Sharing out the kinetic energy in H₈⁷⁺ as a piece of the face-centred cubic lattice

Nuclei 1–8, each of charge 1, are fixed at (0,1,0), (0,2,1), (1,0,0), (1,2,0), (1,3,1), (2,0,1), (2,1,0) and (3,1,1), in units of 1.2/√2. An electron in ℝ³, at distances r₁, …, r₈ from them, has H = −½Δ − 1/r₁ − … − 1/r₈ in atomic units. How well do fragments of fewer than 8 nuclei bound its ground energy E from below?

Bounds are rounded outwards (lower ones down, upper ones up). Gaps, and the percentages of them closed, come from the printed bounds.

The point group Cs makes the sites within {1,3}, {2,6}, {4,7} and {5,8} equivalent. The distances are
site | to 1 | to 2 | to 3 | to 4 | to 5 | to 6 | to 7 | to 8
1 | 0 | 1.2 | 1.2 | 1.2 | 2.08 | 2.08 | 1.70 | 2.68
2 | 1.2 | 0 | 2.08 | 1.2 | 1.2 | 2.4 | 2.08 | 2.68
4 | 1.2 | 1.2 | 1.70 | 0 | 1.2 | 2.08 | 1.2 | 2.08
5 | 2.08 | 1.2 | 2.68 | 1.2 | 0 | 2.68 | 2.08 | 2.4

If H is an average of Hamiltonians with charges on fewer sites, E is at least the average of their ground energies, since H's ground state is a trial state for each of these fragments. If each fragment's weight is shared among its images under Cs, it's enough to match the total charges 2 on {1,3}, 2 on {2,6}, 2 on {4,7} and 2 on {5,8}. Single atoms do best with charge 8 each and the weights 1/4, 1/4, 1/4 and 1/4, which gives E ≥ −32. For more sites, a search with linear programs picks weights, and charges in steps of 0.5. Beyond pairs it skips some sets of sites, favouring the most spread out. Pairs are certified in spheroidal coordinates, larger fragments by Birman–Schwinger.

With nearest-neighbour pairs:
−½Δ − 4/r₁ − 4/r₄ (sites 1.2 apart) ≥ −11.79, weight 1/2
−½Δ − 4/r₂ − 4/r₅ (sites 1.2 apart) ≥ −11.79, weight 1/2
The charges add up: (1/2)(4) = 2 on {1,3}; (1/2)(4) = 2 on {2,6}; (1/2)(4) = 2 on {4,7}; (1/2)(4) = 2 on {5,8}. So E ≥ −(1/2)(11.79) − (1/2)(11.79) ≥ −11.79.

With all pairs:
−½Δ − 4/r₁ − 4/r₈ (sites 2.68 apart) ≥ −9.50, weight 1/2
−½Δ − 4/r₂ − 4/r₇ (sites 2.08 apart) ≥ −9.96, weight 1/2
The charges add up: (1/2)(4) = 2 on {1,3}; (1/2)(4) = 2 on {2,6}; (1/2)(4) = 2 on {4,7}; (1/2)(4) = 2 on {5,8}. So E ≥ −(1/2)(9.50) − (1/2)(9.96) ≥ −9.73.

With triples:
−½Δ − 2.5/r₁ − 2.5/r₅ − 2.5/r₆ (sites 2.08, 2.08, 2.68 apart) ≥ −5.67, weight 1/4
−½Δ − 2.5/r₁ − 2.5/r₅ − 2.5/r₇ (sites 2.08, 1.70, 2.08 apart) ≥ −6.16, weight 1/4
−½Δ − 3/r₁ − 3/r₅ − 3/r₇ ≥ −8.01, weight 1/4
−½Δ − 2.5/r₂ − 2.5/r₄ − 3/r₆ (sites 1.2, 2.4, 2.08 apart) ≥ −7.13, weight 1/4
The charges add up: (1/4)(2.5) + (1/4)(2.5) + (1/4)(3) = 2 on {1,3}; (1/4)(2.5) + (1/4)(5.5) = 2 on {2,6}; (1/4)(2.5) + (1/4)(3) + (1/4)(2.5) = 2 on {4,7}; (1/4)(2.5) + (1/4)(2.5) + (1/4)(3) = 2 on {5,8}. So E ≥ −(1/4)(5.67) − (1/4)(6.16) − (1/4)(8.01) − (1/4)(7.13) ≥ −6.75.

With quadruples:
−½Δ − 2/r₁ − 2/r₅ − 1.5/r₆ − 1.5/r₇ (sites 2.08, 2.08, 1.70, 2.68, 2.08, 1.2 apart) ≥ −4.96, weight 4/9
−½Δ − 2.5/r₁ − 2.5/r₅ − 2/r₆ − 2/r₇ ≥ −6.89, weight 4/9
−½Δ − 2/r₂ − 2/r₄ − 2/r₆ − 2/r₇ (sites 1.2, 2.4, 2.08, 2.08, 1.2, 1.2 apart) ≥ −6.80, weight 1/9
The charges add up: (4/9)(2) + (4/9)(2.5) = 2 on {1,3}; (4/9)(1.5) + (4/9)(2) + (1/9)(4) = 2 on {2,6}; (4/9)(1.5) + (4/9)(2) + (1/9)(4) = 2 on {4,7}; (4/9)(2) + (4/9)(2.5) = 2 on {5,8}. So E ≥ −(4/9)(4.96) − (4/9)(6.89) − (1/9)(6.80) ≥ −6.03.

All 8 nuclei together, with 9 Sturmian shells each, give −5.607 ≤ E ≤ −5.595 in 2.5 s. Gaps are measured from −5.595.
fragments | site sets tried | lower | gap/(−E) | previous gap closed | added time
atoms | 4 | −32 | 472% | – | –
nearest-neighbour pairs | 7 | −11.79 | 111% | 77% | 0.1 s
all pairs | 16 | −9.73 | 74% | 33% | 0.3 s
triples | 17 | −6.75 | 21% | 72% | 26 s
quadruples | 13 | −6.03 | 7.8% | 62% | 35 s

By weight, the chosen pairs are 2.38 apart, against 1.78 over all 28 pairs. Searching again without one pair and its equivalents takes −9.73 to −9.96 for {1,8} and −9.91 for {2,7}. The pair bound lets each fragment choose its own state, with these uncertified moments:
state | ⟨−½Δ⟩ | ⟨1/r⟩ at 1,3 | ⟨1/r⟩ at 2,6 | ⟨1/r⟩ at 4,7 | ⟨1/r⟩ at 5,8
{1,8}, charges 4, 4 | 7.97 | 2.18 | – | – | 2.18
{2,7}, charges 4, 4 | 7.83 | – | 2.22 | 2.22 | –
all 8 | 1.1 | 0.897 | 0.761 | 1.09 | 0.623
On average they pay 7.90 of kinetic energy for 17.6 of attraction, where the real state pays 1.1 for 6.7.

The nuclei repel by at least 17.35, so the −11.79 from nearest-neighbour pairs, unlike the atoms' bound, puts this geometry above −0.5, the energy of hydrogen and 7 distant bare nuclei.